Truncating the repulsion without losing the lower bound

Example 1: oxaziridine with its N–H6 bond stretched to 1.60 Å, in 6-31G

Oxaziridine (CH₃NO, SMILES C1NO1), with its N–H6 bond stretched from 1.02 to 1.60 Å. Its nuclei are fixed at these points, in Å:
C 0.002 −0.257 0.727
N 0.182 −0.471 −0.656
O −0.009 0.83 −0.115
H4 0.888 −0.375 1.344
H5 −0.94 −0.515 1.207
H6 −1.164 −0.917 −1.396
We keep 18 electrons in 30 localized RHF/6-31G orbitals, and freeze 6 core electrons. Filled in Hartree–Fock: 1 = σ(C–N), 2 = σ(C–O), 3 = σ(C–H4), 4 = σ(C–H5), 5 = sp(N), 6 = σ(N–O), 7 = σ(N–H6), 8 = sp(O), 9 = p(O). Empty: 10 = σ*(C–N), 11 = σ*(C–O), 12 = σ*(C–H4), 13 = σ*(C–H5), 14 = σ*(N–O), 15 = σ*(N–H6). Outer (empty, and beyond the valence shells): 16–19 = s, px, py, pz on C; 20–23 = s, px, py, pz on N; 24–27 = s, px, py, pz on O; 28 = s on H4; 29 = s on H5; 30 = s on H6.

H is the Hamiltonian in these orbitals, defined by its integrals rounded to doubles, and E₀ is its lowest singlet energy, in this finite basis and not the continuum. Energies are in millihartree, measured from the Hartree–Fock energy, rounded to −168.59694 hartree. Hartree–Fock means the solution that our iterations reach, which need not be the lowest. Bounds are proved, rounding errors included, and other numbers are only computed. The bounds are rounded outwards, and the windows between them come from the printed numbers. A solve can stop short of its optimum, usually by under 0.1 millihartree, so two solves of the same program can differ slightly.

A lower bound comes from a semidefinite program that writes H minus the bound as a sum of squares, plus terms that vanish at this electron number and spin. The P, Q and G conditions supply the squares O†O in which O is a sum of terms a_p a_q (P), of terms a†_p a†_q (Q), or of terms a†_p a_q and a constant (G). The T2′ condition supplies (C + u)†(C + u) + (C + v)(C + v)†, whose three-body parts cancel. Here C is a sum of cubic terms a†_p a_q a_r, and u and v are sums of single annihilators. We use the doublet part of T2′, in which C has spin ½ and is a sum of terms E_pq a_r, where E_pq = a†_p↑ a_q↑ + a†_p↓ a_q↓. The dual program minimizes the energy over one- and two-electron density matrices that give the vanishing terms a zero mean and no allowed square a negative one. No real state need have these relaxed density matrices.

An upper bound comes from a trial state, for which we try two or more choices of orbitals and starting point, suggested by a rough solve with T2′, and keep the most promising. Apart from the bound, we compute the state's second-order perturbation correction, from a random sample of its terms if there are too many to sum.

A selected-CI trial state of about 500,000 determinants in localized orbitals gives E₀ ≤ −379.8, and second-order perturbation theory would lower its energy by 9.7. P, Q and G give E₀ ≥ −503.3, so the window between the bounds is 123.5 wide. Adding T2′ gives E₀ ≥ −394.8, a window of 15.0.

Large calculations often approximate the integrals by a few factors, but simply dropping the rest could move the energy either way. Here is a truncation that can only lower it. As a matrix on the 30·31/2 = 465 pairs of orbitals, (pq|rs) is positive semidefinite, so it is a sum of products L_pq L_rs, with symmetric factors L. Let L̂ = Σ L_pq a†_p a_q, summed over spin. Each factor contributes ½L̂² to H, less a one-electron term that cancels the self-repulsion. We keep every one-electron term. But for all except the first k factors we replace ½L̂² by its tangent ℓL̂ − ½ℓ², which lowers H by the square ½(L̂ − ℓ)². We then bound what is left with P, Q, G and T2′.

With ℓ equal to the trial state's mean of L̂, the loss is, to first order, half the sum of the dropped factors' variances, unless the truncation brings another state down. Any orthogonal mixing of the factors gives the same integrals, so we compare four ways to choose them. For each we show some factors, with their largest elements L_pq in √hartree, and then truncate further and further.

Eigenvectors. Diagonalize the matrix (pq|rs) on ordered pairs, and take the largest eigenvalues first.
factor | largest elements | Σ L_pq² | variance in the trial state
1 | 0.73 at 6,6: σ(N–O), σ(N–O); 0.73 at 14,14; 0.72 at 2,2 | 11000 | 140
2 | 0.54 at 8,8: sp(O), sp(O); 0.47 at 9,9; −0.37 at 14,6 | 3100 | 530
3 | 0.41 at 3,3: σ(C–H4), σ(C–H4); 0.41 at 4,4; −0.41 at 5,5 | 2700 | 390
5 | 0.42 at 28,28: outer s(H4), outer s(H4); 0.31 at 3,3; 0.28 at 12,12 | 1200 | 260
17 | 0.12 at 26,8: outer py(O), sp(O); 0.12 at 24,8; 0.08 at 26,26 | 280 | 150
18 | 0.11 at 20,5: outer s(N), sp(N); −0.09 at 29,29; −0.09 at 10,1 | 270 | 130
54 | 0.04 at 21,7: outer px(N), σ(N–H6); 0.04 at 19,19; −0.03 at 7,7 | 48 | 18
Keeping the first k:
k | largest error in an integral | half the dropped variance in Hartree–Fock | in the trial state | E₀ ≥ | loss
180 | 0.012 | 0.42 | 0.42 | −395.2 | 0.4
138 | 0.41 | 3.9 | 3.9 | −398.7 | 3.9
87 | 2.1 | 39 | 39 | −434.0 | 39.2
65 | 10 | 89 | 89 | −484.8 | 90.0
51 | 12 | 180 | 180 | −577.9 | 183.1
33 | 25 | 580 | 570 | −977.4 | 582.6

Pivoted Cholesky. Each factor removes the largest remaining diagonal element (pq|pq).
factor | largest elements | Σ L_pq² | variance in the trial state
1 | 0.94 at 8,8: sp(O), sp(O); 0.79 at 9,9; 0.66 at 26,26 | 6800 | 300
2 | 0.84 at 5,5: sp(N), sp(N); 0.53 at 21,21; 0.53 at 20,20 | 4200 | 300
3 | 0.77 at 4,4: σ(C–H5), σ(C–H5); 0.69 at 13,13; 0.53 at 29,29 | 3300 | 230
5 | 0.66 at 3,3: σ(C–H4), σ(C–H4); 0.57 at 12,12; 0.47 at 28,28 | 1700 | 200
20 | 0.25 at 11,2: σ*(C–O), σ(C–O); −0.10 at 18,11; −0.08 at 18,2 | 300 | 160
31 | 0.18 at 28,12: outer s(H4), σ*(C–H4); −0.12 at 28,3; 0.06 at 28,16 | 130 | 40
37 | 0.16 at 12,12: σ*(C–H4), σ*(C–H4); −0.06 at 16,3; −0.05 at 17,3 | 68 | 22
Keeping the first k:
k | largest error in an integral | half the dropped variance in Hartree–Fock | in the trial state | E₀ ≥ | loss
180 | 0.038 | 1.6 | 1.6 | −396.4 | 1.6
138 | 0.50 | 11 | 11 | −405.7 | 10.9
87 | 4.1 | 130 | 130 | −521.7 | 126.9
65 | 8.8 | 310 | 300 | −699.3 | 304.5
51 | 14 | 520 | 510 | −915.3 | 520.5

Fluctuations in Hartree–Fock. Mix the factors so that their covariance matrix in Hartree–Fock is diagonal, and take the largest variance first. To break ties, we first add 10⁻⁴ times their overlap matrix Σ L_pq L′_pq.
factor | largest elements | Σ L_pq² | variance in the trial state
1 | 0.55 at 8,8: sp(O), sp(O); 0.51 at 9,9; 0.37 at 25,25 | 2900 | 660
2 | 0.50 at 5,5: sp(N), sp(N); 0.46 at 14,14; 0.36 at 6,6 | 2600 | 540
3 | 0.47 at 10,10: σ*(C–N), σ*(C–N); 0.46 at 11,11; 0.42 at 1,1 | 2800 | 460
5 | 0.41 at 30,30: outer s(H6), outer s(H6); −0.30 at 13,13; −0.29 at 4,4 | 1200 | 230
14 | 0.15 at 2,2: σ(C–O), σ(C–O); −0.10 at 12,4; −0.10 at 19,16 | 390 | 140
16 | 0.15 at 4,4: σ(C–H5), σ(C–H5); −0.13 at 3,3; −0.10 at 9,8 | 410 | 130
58 | 0.12 at 6,6: σ(N–O), σ(N–O); −0.10 at 9,9; 0.09 at 1,1 | 100 | 8.8
Keeping the first k:
k | largest error in an integral | half the dropped variance in Hartree–Fock | in the trial state | E₀ ≥ | loss
180 | 2.1 | 0.0026 | 0.34 | −395.2 | 0.4
138 | 23 | 0.090 | 1.3 | −396.2 | 1.4
87 | 48 | 4.2 | 8.6 | −404.1 | 9.3
65 | 260 | 23 | 31 | −427.4 | 32.6
51 | 280 | 79 | 91 | −491.1 | 96.3
33 | 360 | 350 | 370 | −780.0 | 385.2

Fluctuations in the trial state. Do the same with their covariance in the trial state.
factor | largest elements | Σ L_pq² | variance in the trial state
1 | 0.57 at 8,8: sp(O), sp(O); 0.54 at 9,9; 0.39 at 25,25 | 2900 | 670
2 | 0.48 at 5,5: sp(N), sp(N); 0.38 at 14,14; −0.36 at 10,1 | 2300 | 540
3 | 0.49 at 10,10: σ*(C–N), σ*(C–N); 0.44 at 1,1; 0.43 at 11,11 | 2700 | 460
5 | 0.37 at 13,13: σ*(C–H5), σ*(C–H5); 0.36 at 4,4; 0.36 at 12,12 | 1300 | 240
9 | 0.12 at 2,2: σ(C–O), σ(C–O); 0.11 at 14,5; −0.10 at 11,2 | 370 | 170
24 | 0.11 at 9,2: p(O), σ(C–O); 0.10 at 9,6; 0.10 at 25,24 | 190 | 69
50 | 0.06 at 27,25: outer pz(O), outer px(O); −0.05 at 9,8; 0.05 at 9,2 | 55 | 18
Keeping the first k:
k | largest error in an integral | half the dropped variance in Hartree–Fock | in the trial state | E₀ ≥ | loss
180 | 0.60 | 0.031 | 0.069 | −394.9 | 0.1
138 | 3.3 | 0.28 | 0.54 | −395.4 | 0.6
87 | 230 | 4.5 | 7.1 | −402.4 | 7.6
65 | 260 | 24 | 30 | −426.5 | 31.7
51 | 280 | 79 | 90 | −489.4 | 94.6
33 | 360 | 350 | 370 | −775.9 | 381.1

The point ℓ can matter too. Any other choice adds ½ Σ (⟨L̂⟩ − ℓ)² to the first-order loss. Keeping 138 eigenvectors:
ℓ for each factor | that addition, in the trial state | E₀ ≥ | loss
its mean in the trial state | 0 | −398.7 | 3.9
its mean in Hartree–Fock | 0.0029 | −398.7 | 3.9
0 | 0.42 | −399.1 | 4.3

Among these tries, the fewest factors that still beat P, Q and G on the whole H are 51 for Hartree–Fock fluctuations, 51 for trial-state fluctuations, 65 for eigenvectors and 138 for Cholesky factors.

Example 2: the molecule CH₅N₃O (SMILES NNCN=O), in the valence orbitals of 6-31G

The definitions and methods carry over from above, with every symbol now referring to this example.

The molecule CH₅N₃O (SMILES NNCN=O, with its heavy atoms numbered from the left). Its nuclei are fixed at these points, in Å:
N1 −0.237 −0.421 −1.974
N2 0.405 0.476 −1.083
C −0.33 0.606 0.148
N4 0.078 −0.441 1.065
O 0.055 −0.188 2.253
H6 −0.135 −1.396 −1.686
H7 0.175 −0.305 −2.894
H8 1.373 0.212 −0.875
H9 −1.392 0.457 −0.081
H10 −0.197 1.611 0.568
We keep 30 electrons in 25 localized RHF/6-31G valence orbitals, freeze 10 core electrons and leave out everything beyond the span of the intrinsic atomic orbitals (built on a minimal ANO-RCC basis). Filled in Hartree–Fock: 1 = sp(N1), 2 = σ(N1–N2), 3 = σ(N1–H6), 4 = σ(N1–H7), 5 = sp(N2), 6 = σ(N2–C), 7 = σ(N2–H8), 8 = σ(C–N4), 9 = σ(C–H9), 10 = σ(C–H10), 11 = sp(N4), 12 = σ(N4–O), 13 = π(N4–O), 14 = sp(O), 15 = p(O). Empty: 16 = σ*(N1–N2), 17 = σ*(N1–H6), 18 = σ*(N1–H7), 19 = σ*(N2–C), 20 = σ*(N2–H8), 21 = σ*(C–N4), 22 = σ*(C–H9), 23 = σ*(C–H10), 24 = σ*(N4–O), 25 = π*(N4–O).

Energies are in millihartree, measured from the Hartree–Fock energy, rounded to −278.69422 hartree.

A selected-CI trial state of about 1 million determinants in localized orbitals gives E₀ ≤ −314.6, and second-order perturbation theory would lower its energy by 1.6. P, Q and G give E₀ ≥ −417.8, so the window between the bounds is 103.2 wide. Adding T2′ gives E₀ ≥ −319.3, a window of 4.7.

Eigenvectors.
factor | largest elements | Σ L_pq² | variance in the trial state
1 | 0.66 at 19,19: σ*(N2–C), σ*(N2–C); 0.66 at 6,6; 0.65 at 8,8 | 8100 | 52
2 | 0.57 at 12,12: σ(N4–O), σ(N4–O); 0.54 at 24,24; 0.53 at 15,15 | 3500 | 170
3 | 0.38 at 4,4: σ(N1–H7), σ(N1–H7); 0.37 at 3,3; 0.35 at 18,18 | 2200 | 270
5 | 0.41 at 11,11: sp(N4), sp(N4); −0.29 at 10,10; 0.28 at 25,13 | 1400 | 370
22 | 0.14 at 17,3: σ*(N1–H6), σ(N1–H6); −0.12 at 18,4; 0.11 at 5,5 | 240 | 130
25 | 0.11 at 24,12: σ*(N4–O), σ(N4–O); 0.10 at 21,8; 0.09 at 24,11 | 210 | 120
37 | 0.09 at 24,15: σ*(N4–O), p(O); −0.07 at 15,12; −0.07 at 24,12 | 82 | 46
Keeping the first k:
k | largest error in an integral | half the dropped variance in Hartree–Fock | in the trial state | E₀ ≥ | loss
151 | 0.0029 | 0.10 | 0.10 | −319.4 | 0.1
103 | 0.053 | 1.5 | 1.5 | −320.8 | 1.5
87 | 0.27 | 5.7 | 5.7 | −325.0 | 5.7
59 | 2.4 | 45 | 46 | −365.7 | 46.4
37 | 25 | 340 | 330 | −661.0 | 341.7
25 | 54 | 530 | 510 | −844.0 | 524.7

Pivoted Cholesky.
factor | largest elements | Σ L_pq² | variance in the trial state
1 | 0.94 at 12,12: σ(N4–O), σ(N4–O); 0.84 at 24,24; 0.69 at 15,15 | 4900 | 86
2 | 0.87 at 4,4: σ(N1–H7), σ(N1–H7); 0.77 at 18,18; 0.59 at 1,1 | 3400 | 100
3 | 0.81 at 7,7: σ(N2–H8), σ(N2–H8); 0.71 at 20,20; 0.51 at 5,5 | 2500 | 150
5 | 0.71 at 14,14: sp(O), sp(O); 0.47 at 15,15; −0.27 at 25,13 | 1100 | 190
8 | 0.63 at 9,9: σ(C–H9), σ(C–H9); 0.55 at 22,22; 0.19 at 19,19 | 1000 | 110
30 | 0.19 at 13,12: π(N4–O), σ(N4–O); 0.15 at 25,24; 0.03 at 25,8 | 130 | 6.7
50 | 0.13 at 21,10: σ*(C–N4), σ(C–H10); 0.11 at 23,21; 0.09 at 10,8 | 120 | 61
Keeping the first k:
k | largest error in an integral | half the dropped variance in Hartree–Fock | in the trial state | E₀ ≥ | loss
151 | 0.011 | 0.26 | 0.26 | −319.5 | 0.2
103 | 0.14 | 4.0 | 4.0 | −323.3 | 4.0
87 | 0.52 | 10 | 10 | −329.3 | 10.0
59 | 9.6 | 90 | 90 | −409.9 | 90.6
37 | 26 | 630 | 610 | −940.7 | 621.4

Fluctuations in Hartree–Fock.
factor | largest elements | Σ L_pq² | variance in the trial state
1 | 0.42 at 24,12: σ*(N4–O), σ(N4–O); 0.41 at 11,11; 0.40 at 25,13 | 1500 | 460
2 | 0.35 at 16,2: σ*(N1–N2), σ(N1–N2); −0.33 at 5,5; −0.28 at 19,6 | 1200 | 450
3 | 0.28 at 21,21: σ*(C–N4), σ*(C–N4); 0.27 at 19,19; −0.25 at 1,1 | 1300 | 400
5 | 0.36 at 12,12: σ(N4–O), σ(N4–O); 0.35 at 24,24; 0.31 at 15,15 | 1100 | 210
10 | 0.20 at 17,17: σ*(N1–H6), σ*(N1–H6); 0.20 at 18,18; 0.19 at 4,4 | 660 | 150
14 | 0.22 at 6,6: σ(N2–C), σ(N2–C); 0.12 at 19,19; −0.12 at 7,7 | 360 | 120
45 | 0.07 at 17,17: σ*(N1–H6), σ*(N1–H6); 0.07 at 1,1; −0.07 at 2,2 | 36 | 5.7
Keeping the first k:
k | largest error in an integral | half the dropped variance in Hartree–Fock | in the trial state | E₀ ≥ | loss
151 | 0.61 | under 0.001 | 0.24 | −319.5 | 0.2
103 | 13 | 0.11 | 5.0 | −324.6 | 5.3
87 | 35 | 0.58 | 7.7 | −327.5 | 8.2
59 | 360 | 9.3 | 21 | −341.6 | 22.3
37 | 460 | 61 | 80 | −435.8 | 116.5
25 | 470 | 280 | 290 | −730.7 | 411.4

Fluctuations in the trial state.
factor | largest elements | Σ L_pq² | variance in the trial state
1 | 0.41 at 24,12: σ*(N4–O), σ(N4–O); 0.40 at 11,11; 0.37 at 25,13 | 1300 | 470
2 | 0.35 at 16,2: σ*(N1–N2), σ(N1–N2); −0.32 at 5,5; −0.27 at 19,6 | 1200 | 450
3 | 0.29 at 21,21: σ*(C–N4), σ*(C–N4); −0.27 at 1,1; 0.24 at 8,8 | 1300 | 400
5 | 0.30 at 22,22: σ*(C–H9), σ*(C–H9); −0.28 at 12,12; −0.27 at 24,24 | 880 | 210
13 | 0.20 at 8,8: σ(C–N4), σ(C–N4); −0.16 at 12,12; −0.16 at 24,11 | 360 | 130
26 | 0.17 at 15,12: p(O), σ(N4–O); 0.14 at 15,14; −0.13 at 24,15 | 210 | 59
34 | 0.13 at 15,13: p(O), π(N4–O); −0.11 at 25,15; −0.06 at 25,21 | 87 | 33
Keeping the first k:
k | largest error in an integral | half the dropped variance in Hartree–Fock | in the trial state | E₀ ≥ | loss
151 | 0.10 | 0.011 | 0.026 | −319.3 | within rounding
103 | 5.7 | 0.40 | 0.60 | −319.9 | 0.6
87 | 25 | 1.5 | 2.4 | −321.7 | 2.4
59 | 320 | 11 | 19 | −339.6 | 20.3
37 | 460 | 61 | 79 | −431.5 | 112.2
25 | 470 | 280 | 290 | −727.9 | 408.6

The point ℓ can matter too. Keeping 87 eigenvectors:
ℓ for each factor | that addition, in the trial state | E₀ ≥ | loss
its mean in the trial state | 0 | −325.0 | 5.7
its mean in Hartree–Fock | 0.0031 | −325.0 | 5.7
0 | 0.26 | −325.2 | 5.9

Among these tries, the fewest factors that still beat P, Q and G on the whole H are 59 for eigenvectors, 59 for Cholesky factors, 59 for Hartree–Fock fluctuations and 59 for trial-state fluctuations.

Example 3: ammonia oxide with its N–O bond stretched to 1.85 Å, in 6-31G

The definitions and methods carry over from above, with every symbol now referring to this example.

Ammonia oxide (H₃NO, SMILES [NH3+][O-]), with its N–O bond stretched from 1.35 to 1.85 Å. Its nuclei are fixed at these points, in Å:
N 0 0.759 0
O 0 −1.091 0
H3 0.486 1.137 0.841
H4 −0.971 1.137 0
H5 0.486 1.137 −0.841
We keep 14 electrons in 22 localized RHF/6-31G orbitals, and freeze 4 core electrons. Filled in Hartree–Fock: 1 = σ(N–O), 2 = σ(N–H3), 3 = σ(N–H4), 4 = σ(N–H5), 5 = s(O), 6 = px(O), 7 = pz(O). Empty: 8 = σ*(N–O), 9 = σ*(N–H3), 10 = σ*(N–H4), 11 = σ*(N–H5). Outer (empty, and beyond the valence shells): 12–15 = s, px, py, pz on N; 16–19 = s, px, py, pz on O; 20 = s on H3; 21 = s on H4; 22 = s on H5.

Energies are in millihartree, measured from the Hartree–Fock energy, rounded to −130.87031 hartree.

A selected-CI trial state of about 1 million determinants in localized orbitals gives E₀ ≤ −251.0, and second-order perturbation theory would lower its energy by 0.59. P, Q and G give E₀ ≥ −314.2, so the window between the bounds is 63.2 wide. Adding T2′ gives E₀ ≥ −253.6, a window of 2.6.

Eigenvectors.
factor | largest elements | Σ L_pq² | variance in the trial state
1 | 0.72 at 8,8: σ*(N–O), σ*(N–O); 0.71 at 1,1; 0.69 at 5,5 | 8400 | 140
2 | 0.55 at 5,5: s(O), s(O); 0.52 at 7,7; 0.52 at 6,6 | 3700 | 410
3 | 0.27 at 20,20: outer s(H3), outer s(H3); 0.27 at 22,22; 0.27 at 21,21 | 1200 | 430
5 | 0.35 at 22,22: outer s(H5), outer s(H5); −0.35 at 20,20; 0.33 at 4,4 | 1100 | 230
23 | 0.14 at 8,6: σ*(N–O), px(O); −0.11 at 18,17; −0.10 at 7,7 | 140 | 49
29 | 0.07 at 15,14: outer pz(N), outer py(N); 0.07 at 16,7; 0.06 at 4,1 | 120 | 56
32 | 0.06 at 8,1: σ*(N–O), σ(N–O); 0.06 at 14,1; −0.06 at 18,5 | 100 | 57
Keeping the first k:
k | largest error in an integral | half the dropped variance in Hartree–Fock | in the trial state | E₀ ≥ | loss
133 | 0.0043 | 0.077 | 0.077 | −253.7 | 0.1
97 | 0.17 | 1.5 | 1.5 | −255.1 | 1.5
73 | 1.6 | 12 | 12 | −265.2 | 11.6
49 | 4.3 | 56 | 56 | −309.6 | 56.0
33 | 18 | 190 | 200 | −452.2 | 198.6
20 | 43 | 560 | 550 | −819.0 | 565.4

Pivoted Cholesky.
factor | largest elements | Σ L_pq² | variance in the trial state
1 | 0.89 at 5,5: s(O), s(O); 0.85 at 7,7; 0.85 at 6,6 | 6400 | 270
2 | 0.82 at 3,3: σ(N–H4), σ(N–H4); 0.73 at 10,10; 0.54 at 21,21 | 4200 | 210
3 | 0.65 at 4,4: σ(N–H5), σ(N–H5); 0.56 at 11,11; 0.46 at 22,22 | 1700 | 180
5 | 0.47 at 1,1: σ(N–O), σ(N–O); 0.16 at 14,14; 0.16 at 14,1 | 830 | 200
25 | 0.20 at 7,6: pz(O), px(O); 0.14 at 19,17; −0.06 at 17,7 | 130 | 17
31 | 0.17 at 10,3: σ*(N–H4), σ(N–H4); 0.08 at 13,3; −0.06 at 12,3 | 130 | 80
35 | 0.16 at 15,12: outer pz(N), outer s(N); −0.11 at 15,13; −0.08 at 15,14 | 210 | 56
Keeping the first k:
k | largest error in an integral | half the dropped variance in Hartree–Fock | in the trial state | E₀ ≥ | loss
133 | 0.016 | 0.30 | 0.29 | −253.9 | 0.3
97 | 0.46 | 3.9 | 3.9 | −257.5 | 3.9
73 | 2.7 | 42 | 41 | −294.4 | 40.8
49 | 11 | 150 | 150 | −407.4 | 153.8
33 | 25 | 460 | 450 | −706.8 | 453.2

Fluctuations in Hartree–Fock.
factor | largest elements | Σ L_pq² | variance in the trial state
1 | 0.37 at 1,1: σ(N–O), σ(N–O); 0.33 at 3,3; 0.33 at 4,4 | 2500 | 570
2 | 0.55 at 5,5: s(O), s(O); 0.53 at 8,8; 0.52 at 7,7 | 2900 | 580
3 | 0.37 at 21,21: outer s(H4), outer s(H4); 0.32 at 10,10; 0.28 at 3,3 | 940 | 280
5 | 0.36 at 8,5: σ*(N–O), s(O); −0.24 at 18,16; −0.14 at 5,1 | 550 | 240
11 | 0.17 at 1,1: σ(N–O), σ(N–O); −0.12 at 3,3; −0.12 at 2,2 | 400 | 150
42 | 0.09 at 4,4: σ(N–H5), σ(N–H5); −0.09 at 2,2; 0.05 at 19,16 | 49 | 3.5
43 | 0.10 at 3,3: σ(N–H4), σ(N–H4); −0.05 at 2,2; −0.05 at 4,4 | 49 | 3.5
Keeping the first k:
k | largest error in an integral | half the dropped variance in Hartree–Fock | in the trial state | E₀ ≥ | loss
133 | 0.20 | under 0.001 | 0.034 | −253.6 | within rounding
97 | 9.1 | 0.0032 | 1.1 | −254.7 | 1.1
73 | 22 | 0.22 | 2.8 | −256.6 | 3.0
49 | 290 | 6.8 | 14 | −270.4 | 16.8
33 | 340 | 54 | 73 | −464.5 | 210.9
20 | 400 | 300 | 320 | −787.9 | 534.3

Fluctuations in the trial state.
factor | largest elements | Σ L_pq² | variance in the trial state
1 | 0.54 at 5,5: s(O), s(O); 0.51 at 7,7; 0.51 at 6,6 | 2800 | 590
2 | 0.43 at 1,1: σ(N–O), σ(N–O); 0.32 at 3,3; 0.32 at 2,2 | 2500 | 570
3 | 0.36 at 21,21: outer s(H4), outer s(H4); 0.31 at 10,10; 0.27 at 3,3 | 920 | 280
5 | 0.36 at 8,5: σ*(N–O), s(O); −0.23 at 18,16; −0.14 at 5,1 | 540 | 240
12 | 0.23 at 5,5: s(O), s(O); 0.22 at 8,8; 0.22 at 18,18 | 710 | 100
28 | 0.12 at 7,5: pz(O), s(O); 0.10 at 19,16; −0.06 at 8,7 | 130 | 35
44 | 0.12 at 7,7: pz(O), pz(O); −0.12 at 6,6; 0.08 at 19,19 | 62 | 3.7
Keeping the first k:
k | largest error in an integral | half the dropped variance in Hartree–Fock | in the trial state | E₀ ≥ | loss
133 | 0.15 | 0.0024 | 0.0084 | −253.6 | within rounding
97 | 2.8 | 0.12 | 0.26 | −253.9 | 0.3
73 | 35 | 0.70 | 1.6 | −255.2 | 1.6
49 | 270 | 8.4 | 13 | −267.2 | 13.6
33 | 320 | 56 | 71 | −417.9 | 164.3
20 | 400 | 300 | 320 | −777.5 | 523.9

The point ℓ can matter too. Keeping 73 eigenvectors:
ℓ for each factor | that addition, in the trial state | E₀ ≥ | loss
its mean in the trial state | 0 | −265.2 | 11.6
its mean in Hartree–Fock | 0.015 | −265.3 | 11.7
0 | 1.1 | −266.3 | 12.7

Among these tries, the fewest factors that still beat P, Q and G on the whole H are 49 for eigenvectors, 49 for Hartree–Fock fluctuations, 49 for trial-state fluctuations and 73 for Cholesky factors.